Weighted clusters for the spin-1/2 Heisenberg model on a 1/4-depleted body-centred cubic lattice, J = (1, 0.3)

Spins 1/2 sit on an infinite body-centred cubic lattice with 1/4 of its sites removed. Its 3D cell has six sites (A1, A2, B1, B2, C1, C2), and B1(−1,0,0) is B1 shifted by (−1,0,0) cells. Each cell's 16 bonds form two symmetry classes:
class 1, J₁ = 1: A1–B1, A1–B1(−1,0,0), A1–B2, A1–B2(0,−1,0), A2–B1, A2–B1(−1,0,0), A2–B2, A2–B2(0,−1,0) (making sheets)
class 2, J₂ = 0.3: A1–C1(0,0,1), A1–C1(1,0,1), A1–C2, A1–C2(0,1,0), A2–C1, A2–C1(0,−1,0), A2–C2(0,0,−1), A2–C2(−1,0,−1) (making sheets)
H = Σ J Sᵢ·Sⱼ counts each bond once, with ħ = 1. Bound the ground-state energy per site, e.

Bounds are rounded outwards (lower ones down, upper ones up). Unless stated otherwise, gaps and percentages come from the printed numbers.

Let c₁, c₂ be the means of ⟨S·S⟩ over each class. Then e = (4/3)c₁ + 0.4 c₂. Adding angular momenta shows 4c₁ ≥ −3/2 on a four-arm star (A1, B1, B2, B1(−1,0,0), B2(0,−1,0)) and 4c₁ + 4c₂ ≥ −5/2 on an eight-arm star. Multiplying by 7/30 and 0.1 and summing gives e ≥ −0.6000.

Any state bounds e from above. These repeat a unit along the given cell vectors, perhaps with commuting or disjoint gates on top, so that interval arithmetic can evaluate them on the infinite lattice.
optimized unit | repeated by | e ≤
six unentangled spins | (1,0,0) (0,1,0) (0,0,1) | −0.4333
six spins with 16 commuting gates exp(−iθSᶻSᶻ), one a bond, in local axes | (1,0,0) (0,1,0) (0,0,1) | −0.5232
one 16-site and two 1-site clusters | (1,1,0) (1,0,1) (1,−1,−1) | −0.4977
one 12-site cluster joined by two 4-site gates | (1,0,0) (0,2,0) (0,1,1) | −0.5279

For Anderson's cluster bound, spread one cell's total couplings, 8 for c₁ and 2.4 for c₂, over the matching terms in a cluster, to make an operator W. Averaged over its symmetry copies, ⟨W⟩ = 6e in the ground state, so e ≥ λ/6 for its lowest eigenvalue λ. The weights can be tuned, and other terms added with weights that cancel over equivalent places, since neither changes that average. These are six of 50 clusters tried with tuned weights, each the best trade-off of bound and simplicity in its size range, except V, picked as a weaker contrast:
I, a class-1 bond with three of its ten neighbours: A1, B1, C1(1,0,1), B2, B2(0,−1,0)
II, a class-1 bond with six of its ten neighbours: A1, B1, A2, B1(−1,0,0), C1(1,0,1), A1(1,0,0), B2, B2(0,−1,0)
III, a class-1 bond with nine of its ten neighbours: A1, B1, A2, B1(−1,0,0), C1(1,0,1), A1(1,0,0), B2, B2(0,−1,0), A2(1,0,0), C2, C2(0,1,0)
IV, a class-1 bond with its ten neighbours and one further site: A1, B1, A2, B1(−1,0,0), C1(1,0,1), A1(1,0,0), B2, B2(0,−1,0), A2(1,0,0), C1(0,0,1), C2(0,0,−1), C2, C2(0,1,0)
V, C1 with its four neighbours and eight further sites: C1, A2, A1(0,0,−1), A2(0,1,0), A1(−1,0,−1), C2(0,0,−1), C2(−1,0,−1), C2(0,1,−1), C2(−1,1,−1), B1(0,0,−1), B2(0,1,0), B2(0,−1,0), B1(−2,0,−1)
VI, a class-1 square with ten of its 14 neighbours and two further sites: A1, B1, A2, B1(−1,0,0), B2, B2(0,−1,0), A1(1,0,0), A1(−1,0,0), A2(1,0,0), A2(−1,0,0), B1(1,0,0), B1(−2,0,0), C1(0,0,1), C2(0,0,−1), C1(1,0,1), C2(−1,0,−1)

The table has certified lower bounds on e, with the number of free weights in brackets. The gap is from a row's best bound to the best trial state's energy, relative to that energy's magnitude, 0.5279.
cluster | sites | bonds by class | equal weights | tuned weights | added pair terms | added four-site terms | gap | seconds
I | 5 | 3+1 | −0.6506 | −0.6506 (1) | none free | none free | 23% | <0.1
II | 8 | 9+2 | −0.6551 | −0.6076 (7) | −0.6076 (9) | −0.6076 (29) | 15% | 0.2
III | 11 | 10+4 | −0.6171 | −0.5742 (9) | −0.5701 (22) | not run | 8.0% | 0.5
IV | 13 | 10+7 | −0.6019 | −0.5686 (12) | −0.5602 (36) | not run | 6.1% | 10
V | 13 | 4+12 | −1.0130 | −1.0130 (1) | none free | none free | 92% | 0.5
VI | 16 | 16+8 | −0.6208 | −0.5748 (4) | −0.5651 (10) | not run | 7.0% | 12
On IV, tuned weights close 45% of the gap from −0.6019 and added pair terms 11%. The 11 sites of III beat the 13 of V by 0.4429.

Number the sites of IV from 1 to 13. Each row's terms share its weight evenly.
for | terms | equal weight | mean in a ground state of that W | tuned weight
c₁ | 1–2 | 0.8 | −0.265 | 1.74
c₁ | 1–4 | 0.8 | −0.365 | 1.49
c₁ | 1–7, 1–8 | 1.6 | −0.365 | 2.98
c₁ | 2–3 | 0.8 | −0.271 | 0.46
c₁ | 2–6 | 0.8 | −0.410 | 0.28
c₁ | 2–9 | 0.8 | −0.407 | 0.3
c₁ | 3–4 | 0.8 | −0.385 | 0.25
c₁ | 3–7, 3–8 | 1.6 | −0.385 | 0.5
c₂ | 1–5 | 12/35 | −0.235 | 0.62
c₂ | 1–10 | 12/35 | −0.236 | 0.58
c₂ | 1–12, 1–13 | 24/35 | −0.236 | 1.15
c₂ | 3–11 | 12/35 | −0.235 | 0.1
c₂ | 5–6 | 12/35 | −0.472 | −0.05
c₂ | 9–11 | 12/35 | −0.481 | 0
Equal weights let c₁ be −0.410 on 2–6 but −0.265 on the equivalent 1–2. Tuning gives these two terms the weights 0.28 and 1.7, and both means become −0.355 in a mixture of the tuned W's lowest states. For total Sᶻ = 1/2, 3/2, 5/2, 7/2, 9/2, W's lowest levels are −3.4115, −3.4115, −3.4115, −3.3275, −3.1525, and no other sector goes below the least of them. With these rounded weights, interval Cholesky factorization proves W ≥ −3.4115, so e ≥ −0.5686.

That optimum still tells apart operators that the lattice makes equivalent. Added terms equalize the sets (a) and (b) in turn, each the best of up to four tried, using eight of the 24 further free weights.
set | added terms | mean just before its turn | weight
(a) | S·S on 2–5 | 0.211 | −0.62
(a) | S·S on 2–11 | 0.197 | −0.69
(a) | S·S on 4–10 | 0.233 | 0.44
(a) | S·S on 7–13, 8–12 | 0.233 | 0.87
(b) | S·S on 1–11 | −0.198 | 0.45
(b) | S·S on 3–5 | −0.266 | −0.14
(b) | S·S on 3–10 | −0.213 | −0.01
(b) | S·S on 3–12, 3–13 | −0.213 | −0.01
(b) | S·S on 5–9 | −0.293 | −0.15
(b) | S·S on 6–11 | −0.391 | −0.14
The 14 earlier weights are now 2, 1.55, 3.14, 0.44, 0.44, 0.44, −0.01, 0, 0.61, 0.74, 1.43, −0.13, −0.13, −0.12. With this rounding, W ≥ −3.3636, so e ≥ −0.5606, a gain of 0.008. With unrounded weights, the two steps bring 47% and 53% of the gain. The table's −0.5602 comes from a separate certificate, with all 36 free weights tuned to seven decimals.

The best lower bound is the table's entry for IV with added pair terms, whose certificate isn't printed. So −0.5602 ≤ e ≤ −0.5279, which is 0.0946 to 0.1269 below the unentangled state's −0.4333. Quantum Monte Carlo on 864 sites at temperature 1/40 gives an uncertified −0.5360 ± 0.0001, 75% of the way from the lower bound to the upper.
uncertified mean | optimum of cluster IV | best trial state | difference × coefficient in e
c₁ | −0.3502 | −0.3276 | 0.0301
c₂ | −0.2331 | −0.2280 | 0.0020
The last column adds up to 0.0321, which differs from cluster IV's gap of 0.0323 owing to rounding.

Retuning cluster IV, without added terms, at other values of J₂ gives these bounds, beside its uncertified means:
J₂ | e ≥ | c₁ | c₂
−0.3 | −0.5622 | −0.36 | 0.21
−0.1 | −0.5116 | −0.37 | 0.15
0.1 | −0.5133 | −0.37 | −0.17
0.5 | −0.6365 | −0.34 | −0.27
0.7 | −0.7117 | −0.33 | −0.29
1.1 | −0.8755 | −0.31 | −0.32
Used as a trial state at another J₂, the original ground state has energy e + ((4/3)c₂)(J₂ − 0.3), which can't be below that row's bound. Since e ≤ −0.5279, J₂ = 1.1 gives c₂ ≥ (−0.8755 + 0.5279)/(16/15) ≥ −0.326 and J₂ = 0.1 gives c₂ ≤ (−0.5133 + 0.5279)/(−4/15) ≤ −0.054.